Rotational levels of ²⁰⁹Bi³²S⁺ up to J = 80

For the ¹Σ⁺ state of ²⁰⁹Bi³²S⁺, let ρ = r/(2.267 Å) > 0 be the scaled bond length and z = 1 − 1/ρ. At rotational quantum number J, in cm⁻¹,

H_J = 0.1183(−d²/dρ² + J(J + 1)/ρ²) + V, V = 475600z² − 673000z³ − 1131000z⁴ + 818000z⁵ + 47000000z⁶.

The constant B = 0.1183 belongs to the reduced mass 27.73 u. V was fitted to CCSD(T)/def2-TZVPP energies from 2.03 to 2.54 Å (rms error 3 cm⁻¹ about its unrounded minimum) and made to keep a single well outside that range; the rounded numbers define H_J.

Bound the lowest eigenvalue E(J) for J ≤ 80, and the rotational constant B₀ = 0.1183⟨1/ρ²⟩ of the J = 0 state. All claims are about this model, not about experiment.

Bounds, including the coefficients of linear ones, the range of B₀'s percentage change and any figure marked "at least", are rounded outwards (lower ones down, upper ones up). Gaps and percentages come from the printed numbers.

By Sturm's theorem V ≥ 371600z² for all z < 1. The right side is Kratzer's potential, 371600/ρ² − 743200/ρ + 371600. Its 1/ρ² term joins the centrifugal one, leaving a Coulomb problem at any J. With g = 371600/0.1183 = 3141166.53 and n = ½ + √(g + (J + ½)²),

E(J) ≥ 371600·(1 − g/n²).

At J = 0, n = 1772.833709 and E ≥ 209.6; at J = 80, n = 1774.660865 and E ≥ 973.9. The curve 370000z², also under V and with its own g = 3127641.59, gives a lower bound β on the next level when n is raised by 1.

Trial functions ρ^p exp(−bρ) have rational moments. For J = 0 take p = 2002.1 and b = 2000, so that (4004.2 − k)⟨zᵏ⁺¹⟩ = (4.2 − 2k)⟨zᵏ⟩ + k⟨zᵏ⁻¹⟩ and ⟨z⟩ = 0.00105, ⟨z²⟩ = 0.000250377, ⟨z³⟩ = 5.37×10⁻⁷, ⟨z⁴⟩ = 1.87×10⁻⁷, ⟨z⁵⟩ = 3.59×10⁻¹⁰ and ⟨z⁶⟩ = 2.34×10⁻¹⁰. The kinetic energy is 0.1183·2000²/4003.2 = 118.205 and ⟨V⟩ = 119.079 − 0.361 − 0.212 + 0.0003 + 0.011. The sum ε, rounded up below, is an upper bound, and with the variance σ² Temple's lower bound is ε − σ²/(β − ε).

J | Kratzer's bound | p | b | ε | σ² | β | Temple's bound
0 | 209.6 | 2002.1 | 2000 | 236.73 | 42.0 | 626.8 | 236.61
20 | 259.2 | 2002.3 | 2000 | 286.32 | 42.0 | 676.4 | 286.20
40 | 403.3 | 1998.9 | 1996 | 430.31 | 42.4 | 820.2 | 430.19
60 | 641.7 | 1997.9 | 1994 | 668.53 | 42.5 | 1058.2 | 668.41
80 | 973.9 | 1995.3 | 1990 | 1000.68 | 42.8 | 1389.9 | 1000.56

At J = 80 the gap between the bounds, relative to the rotational energy 764.0, is 3.5% with Kratzer's curve (200 ms) and 0.016% with Temple's (80 ms, given β). Mixing in the powers ρ^(p−2) to ρ^(p+2) gives [1000.646685, 1000.646721], or 4.7×10⁻⁶% (4 ms, given β, p and b), and with ρ^(p−4) to ρ^(p+4) the gap is 1.3×10⁻⁷% (6 ms). Those nine functions give 236.692576 ≤ E(0) ≤ 236.692577, 286.283385 ≤ E(20) ≤ 286.283386, 430.273744 ≤ E(40) ≤ 430.273745, 668.490503 ≤ E(60) ≤ 668.490504 and 1000.646715 ≤ E(80) ≤ 1000.646716.

H_J is linear in λ = J(J + 1), so E is a minimum of linear functions and concave in λ. It lies above the chord from λ = 0 to 6480, and below the line given by the J = 0 trial function, whose ⟨1/ρ²⟩ is 4000²/(4004.2·4003.2). For all 81 values of J at once,

236.692 + 0.117894λ ≤ E(J) ≤ 236.73 + 0.118082λ.

At J = 40 (λ = 1640) this reads 430.03816 ≤ E ≤ 430.38448. The chord loses 0.24 there, against 27 for Kratzer's curve.

B₀ is the slope at λ = 0, so it lies between the slopes of the chords on either side. The operator is just as well defined for the unphysical λ = ±¼. Thirteen functions give E ≥ 236.6630548560 at λ = −¼, E ≤ 236.6925762994 at 0 and E ≥ 236.7220977389 at ¼, so 0.118085758 ≤ B₀ ≤ 0.118085774. Zero-point motion thus changes the rotational constant of ²⁰⁹Bi³²S⁺ by −0.1812% to −0.1810%. Dunham's first-order estimate, with ω = 2√(0.1183·475600) and a₁ = −673000/475600 − 2, is B + 3B²(1 + a₁)/ω = 0.118086266, too high by at least 4.9×10⁻⁷.

Concavity also makes the rigid rotor E(0) + B₀λ an upper bound. Its certified excess, beside the usual centrifugal estimate (0.1183²/475600)λ², is:

J | excess | estimate
20 | [0.0052083, 0.0052171] | 0.0051907
40 | [0.079474, 0.079503] | 0.079144
60 | [0.395946, 0.396007] | 0.39418
80 | [1.24157, 1.24168] | 1.23560

At J = 80 the estimate is too low by at least 0.0059.

Gaps and ratios use the printed bounds unless stated. Intermediate decimals and uncertified values are each rounded from full precision.